Boundary terms in a cluster bound for the t–J model on the chain of linked pentagons at n = 2/5

Spin-½ electrons move on an infinite one-dimensional lattice with sites A, B, C, D and E in each cell, and the operators c are projected so that no site is doubly occupied. Each cell's bonds, with the far end's cell offset in brackets, are of four types:
  α (in pentagons): A–B, C–D
  β (in pentagons): A–E, D–E
  γ (in pentagons): B–C
  δ (links): D–A(1)
Coordination numbers are 3 for A and D, and 2 for B, C and E.

  H = Σ_bonds [−t T_ij + J(S_i·S_j − (1/4) n_i n_j)],

with T_ij = Σ_σ (c†_iσ c_jσ + h.c.), n_i = n_i↑ + n_i↓ and S_i the spin at i. Here t = −1 and J = 2. There are n = 2/5 electrons per site, or 2 per cell, and e is the ground-state energy per site.

Take the cluster A0 B0 C0 D0 E0 A1, with sites numbered 1 to 6 in that order. Sites are named by position, so B1 is site B of cell 1. Which equalities between the means of equivalent operators raise its lower bound on e most, starting from equal weights?

Bounds are rounded outwards (lower ones down, upper ones up). Gaps and percentages come from the printed numbers.

Averaging a ground state over the lattice's symmetries keeps its energy and gives equivalent terms equal means. The equivalent sites are A ~ D and B ~ C. So if a cluster operator h has the same total coefficient, for each type of term, as one cell of H − μ Σ n_i, then 5e − 2μ = ⟨h⟩, which is at least the lowest level λ of h over all sectors of particle number and Sᶻ. Each bound has its own best μ, and a cluster's means refer to a mixture of the lowest states of h with the right density. The cluster has the bonds α 12 34, β 15 45, γ 23, δ 46. Equal weights give
  h = (T_12 + T_15 + T_23 + T_34 + T_45 + T_46) + 2(S_1·S_2 + S_1·S_5 + S_2·S_3 + S_3·S_4 + S_4·S_5 + S_4·S_6) − 0.5(n_1 n_2 + n_1 n_5 + n_2 n_3 + n_3 n_4 + n_4 n_5 + n_4 n_6) − μ[(2/3)(n_1 + n_4 + n_6) + (n_2 + n_3 + n_5)],
and e ≥ −0.8871 at μ ≈ −1.86. The largest sector has 90 states. Some of the means that should agree are (uncertified)
  T_12 −0.483, T_34 −0.465;
  S_1·S_2 −0.085, S_3·S_4 −0.052;
  n_1 n_2 0.134, n_3 n_4 0.108;
  T_15 −0.612, T_45 −0.440;
  S_1·S_5 −0.123, S_4·S_5 −0.183;
  n_1 n_5 0.201, n_4 n_5 0.297;
  n_1 0.572, n_4 0.645, n_6 0.273;
  n_2 0.282, n_3 0.239.

Upper bounds come from trial states. Uncorrelated sites, filled at random, have energy −0.096. A Fermi sea with one fixed spin direction on each site (hardly any net spin) gives e ≤ −0.6858. Matrix-product states of bond dimension 16 and 40 give e ≤ −0.8411 and −0.8417. A gap is the distance from a lower bound to −0.8417, relative to the energy −0.096 + 0.8417 = 0.7457 gained over the uncorrelated sites.

If operators F and G are equivalent in the lattice, a multiple of F − G may be added to h, and the best one forces ⟨F⟩ = ⟨G⟩. We write S_ij = ½ c†_i σ c_j + h.c. (σ being the Pauli matrices). For the five types of operator whose means disagree most, among simple ones on up to three orbitals, imposing just the most violated relation gives
  n_4 − n_6, with mean 0.372: e ≥ −0.8709;
  T_25 − T_35, with mean 0.248: e ≥ −0.8851;
  T_45 − T_15, with mean 0.172: e ≥ −0.8851;
  n_4 T_25 − n_1 T_35, with mean 0.134: e ≥ −0.8851;
  n_1 T_45 − n_4 T_15, with mean 0.123: e ≥ −0.8853.
Each step below makes such trials and keeps the best, reoptimizing all coefficients. An arrow is a translation, and ~ another symmetry.
step | F | G | their sites | ⟨F⟩, ⟨G⟩ before | both after | lower bound | its rise as a share of the starting gap
1 | n_4 | n_6 | D0 ~ A1 | 0.645, 0.273 | 0.649 | −0.8709 | 36%
2 | n_6 | n_1 | A1 → A0 | 0.649, 0.462 | 0.575 | −0.8674 | 7.7%
3 | T_34 | T_12 | C0 D0 ~ A0 B0 | −0.505, −0.601 | −0.514 | −0.8669 | 1.1%
4 | n_5 T_12 | n_5 T_34 | E0 A0 B0 ~ E0 C0 D0 | −0.121, −0.162 | −0.145 | −0.8660 | 2.0%
5 | S_4·S_13 | S_1·S_24 | D0 A0 C0 ~ A0 B0 D0 | 0.009, −0.022 | −0.002 | −0.8655 | 1.1%
6 | n_4 T_12 | n_1 T_34 | D0 A0 B0 ~ A0 C0 D0 | −0.269, −0.285 | −0.284 | −0.8653 | 0.4%
7 | S_1·S_34 | S_4·S_12 | A0 C0 D0 ~ D0 A0 B0 | 0.067, 0.058 | 0.062 | −0.8652 | 0.2%
8 | S_1·S_45 | S_4·S_15 | A0 D0 E0 ~ D0 A0 E0 | 0.176, 0.166 | 0.171 | −0.8652 | 0%
9 | T_45 | T_15 | D0 E0 ~ A0 E0 | −0.564, −0.579 | −0.571 | −0.8651 | 0.2%
10 | n_3 T_12 | n_2 T_34 | C0 A0 B0 ~ B0 C0 D0 | −0.124, −0.133 | −0.127 | −0.8650 | 0.2%
11 | n_1 T_35 | n_4 T_25 | A0 C0 E0 ~ D0 B0 E0 | 0.186, 0.170 | 0.176 | −0.8650 | 0%
12 | n_2 T_13 | n_3 T_24 | B0 A0 C0 ~ C0 B0 D0 | 0.014, 0.004 | 0.006 | −0.8650 | 0%

At step 4 the largest mismatch, 0.064 between n_4 T_35 and n_1 T_25, would have gained 0.0001, against 0.0009 for the one kept. Steps 4, 5, 6, 7, 8, 10, 11 and 12 bring in operators that h did not contain. Rounded to three decimals, the final certificate, at μ = −1.926, adds to h
  0.812(n_4 − n_6) + 0.335(n_6 − n_1) + 0.243(T_34 − T_12) + 0.194(n_5 T_12 − n_5 T_34) + 0.146(S_4·S_13 − S_1·S_24) + 0.125(n_4 T_12 − n_1 T_34) + 0.13(S_1·S_34 − S_4·S_12) + 0.193(S_1·S_45 − S_4·S_15) + 0.062(T_45 − T_15) + 0.084(n_3 T_12 − n_2 T_34) + 0.045(n_1 T_35 − n_4 T_25) + 0.052(n_2 T_13 − n_3 T_24).
With 0, 1, 2, … electrons the lowest levels are about 0.00, −0.29, −0.473, −0.472, −0.472, 0.38, 1.63. The proved minimum gives e ≥ [−0.4728 − 1.926 × 2]/5 ≥ −0.8650.

Optimizing the weights of H's terms imposes 9 relations and gives −0.8664. Whole families add to that:
family | more relations | lower bound | share of that gap closed
+ n_k T_ij | 14 | −0.8650 | 5.7%
+ S_k·S_ij | 14 | −0.8650 | 5.7%
+ S_i·S_j | 2 | −0.8660 | 1.6%
+ n_k S_i·S_j | 14 | −0.8661 | 1.2%
+ T_ij | 2 | −0.8661 | 1.2%
+ n_i n_j | 2 | −0.8663 | 0.4%
+ n_k n_i n_j | 4 | −0.8663 | 0.4%
+ the families on up to two orbitals together | 6 | −0.8656 | 3.2%
+ the families on up to three orbitals together | 52 | −0.8648 | 6.5%
The single families' largest mismatches at the optimized weights are n_4 T_35 0.014 against n_1 T_25 −0.036; S_1·S_25 −0.011 against S_4·S_35 −0.050; S_2·S_5 −0.001 against S_3·S_5 −0.007; n_4 S_2·S_5 −0.002 against n_1 S_3·S_5 −0.004; T_35 0.233 against T_25 0.214; n_3 n_5 0.071 against n_2 n_5 0.066; n_1 n_2 n_5 0.024 against n_3 n_4 n_5 0.020.
The last row took 0.2 s from a warm start, and the twelve chosen relations reach 99.1% of its gain over their starting point.

The gap 0.0231 of the best bound splits among the terms of H by the difference of their uncertified means:
term | coefficient per site | mean in the bound | in the best trial state | part of the gap
T_ij on α bonds | 0.4 | −0.4917 | −0.5475 | −0.022
S_i·S_j on α bonds | 0.8 | −0.0326 | −0.0470 | −0.012
n_i n_j on α bonds | −0.2 | 0.0716 | 0.0973 | −0.005
T_ij on β bonds | 0.4 | −0.5702 | −0.4820 | 0.035
S_i·S_j on β bonds | 0.8 | −0.1054 | −0.0500 | 0.044
n_i n_j on β bonds | −0.2 | 0.1849 | 0.1350 | 0.010
T_ij on γ bonds | 0.2 | −0.1938 | −0.3599 | −0.033
S_i·S_j on γ bonds | 0.4 | −0.0247 | −0.0237 | 0.0004
n_i n_j on γ bonds | −0.1 | 0.0582 | 0.0633 | −0.001
T_ij on δ bonds | 0.2 | −0.5725 | −0.5523 | 0.004
S_i·S_j on δ bonds | 0.4 | −0.2044 | −0.2005 | 0.002
n_i n_j on δ bonds | −0.1 | 0.2765 | 0.2745 | 0.0002

Result: −0.8648 ≤ e ≤ −0.8417, a gap of 3.1%. The lower bound comes from adding the families on up to three orbitals together, by a separate certificate that is not shown. The best mean-field energy found, −0.6858, is too high by 0.1559 to 0.1790.